Bazley's bounds for two particles on a sphere, with Lorentzian repulsion

Two spin-½ fermions on the surface of a sphere in ℝ³ have H = −½(∇₁² + ∇₂²) + V, with V = 10/(1 + r²) along the chord r, for unit radius. E is the second level of symmetry ¹S, whose states are functions of r alone.

Bounds are rounded outwards (lower ones down, upper ones up). Gaps come from the printed numbers.

Write the state as f(r) times the free state with orbital momenta 0 and 0. On f, H = K + V, and means ⟨…⟩ have the weight r on [0, 2]. Here Krᵏ = ¼k(k + 2) rᵏ − k² rᵏ⁻², so Kr² = −4 + 2r² and Kr⁴ = −16r² + 6r⁴. ⟨Krᵏ⟩ = 0 gives ⟨r²⟩ = 2, ⟨r⁴⟩ = 16/3, ⟨r⁶⟩ = 16, ⟨r⁸⟩ = 256/5 and ⟨r¹⁰⟩ = 512/3.

K has eigenfunctions f₀ = 1, f₁ = 1 − (1/2)r² and f₂ = 1 − (3/2)r² + (3/8)r⁴, at 0, 2 and 6, and ⟨f₁²⟩ = ⟨1 − r² + (1/4)r⁴⟩ = 1 − 2 + 4/3 = 1/3 and ⟨f₂²⟩ = ⟨1 − 3r² + 3r⁴ − (9/8)r⁶ + (9/64)r⁸⟩ = 1 − 6 + 16 − 18 + 36/5 = 1/5. If P projects on the first n, Schwarz's inequality gives Bazley's V ≥ P(PV⁻¹P)⁻¹P. K plus this smaller operator is an n × n matrix with all other levels untouched, so its levels are lower bounds. V⁻¹ = (1 + r²)/10 needs
⟨f₀|1 + r²|f₀⟩ = ⟨1 + r²⟩ = 1 + 2 = 3
⟨f₀|1 + r²|f₁⟩ = ⟨1 + (1/2)r² − (1/2)r⁴⟩ = 1 + 1 − 8/3 = −2/3
⟨f₁|1 + r²|f₁⟩ = ⟨1 − (3/4)r⁴ + (1/4)r⁶⟩ = 1 − 4 + 4 = 1
⟨f₀|1 + r²|f₂⟩ = ⟨1 − (1/2)r² − (9/8)r⁴ + (3/8)r⁶⟩ = 1 − 1 − 6 + 6 = 0
⟨f₁|1 + r²|f₂⟩ = ⟨1 − r² − (7/8)r⁴ + (15/16)r⁶ − (3/16)r⁸⟩ = 1 − 2 − 14/3 + 15 − 48/5 = −4/15
⟨f₂|1 + r²|f₂⟩ = ⟨1 − 2r² + (15/8)r⁶ − (63/64)r⁸ + (9/64)r¹⁰⟩ = 1 − 4 + 30 − 252/5 + 24 = 3/5.
Normalized, V⁻¹ ≈ [[0.3000, −0.1155, 0], [−0.1155, 0.3000, −0.1033], [0, −0.1033, 0.3000]], which is inverted before rounding.
For n = 2, inverting and adding K gives [[3.913, 1.506], [1.506, 5.913]], with second eigenvalue 4.913 + √(1² + 1.506²) ≈ 6.721. Merging all its eigenvalues, 3.105 and 6.721, with the untouched 6, 12, … leaves E ≥ 6.000.
For n = 3, inverting and adding K gives [[4.00673, 1.74955, 0.60231], [1.74955, 6.54545, 1.56484], [0.60231, 1.56484, 9.87205]], with second eigenvalue 6.592 < 12, so E ≥ 6.591.

Rayleigh–Ritz in the same functions gives upper bounds. Here are the bounds on E, with gaps relative to V's shift of this level, about 4.59.
n | lower | upper | gap
2 | 6.000 | 7.567 | 34%
3 | 6.5919 | 6.5948 | 0.063%
4 | 6.59349 | 6.59363 | 0.0031%
8 | 6.593589856 | 6.593589873 | 3.7×10⁻⁷%
16 | 6.59358987170 | 6.59358987171 | 2.2×10⁻¹⁰%
Altogether 6.59358987170 ≤ E ≤ 6.59358987171.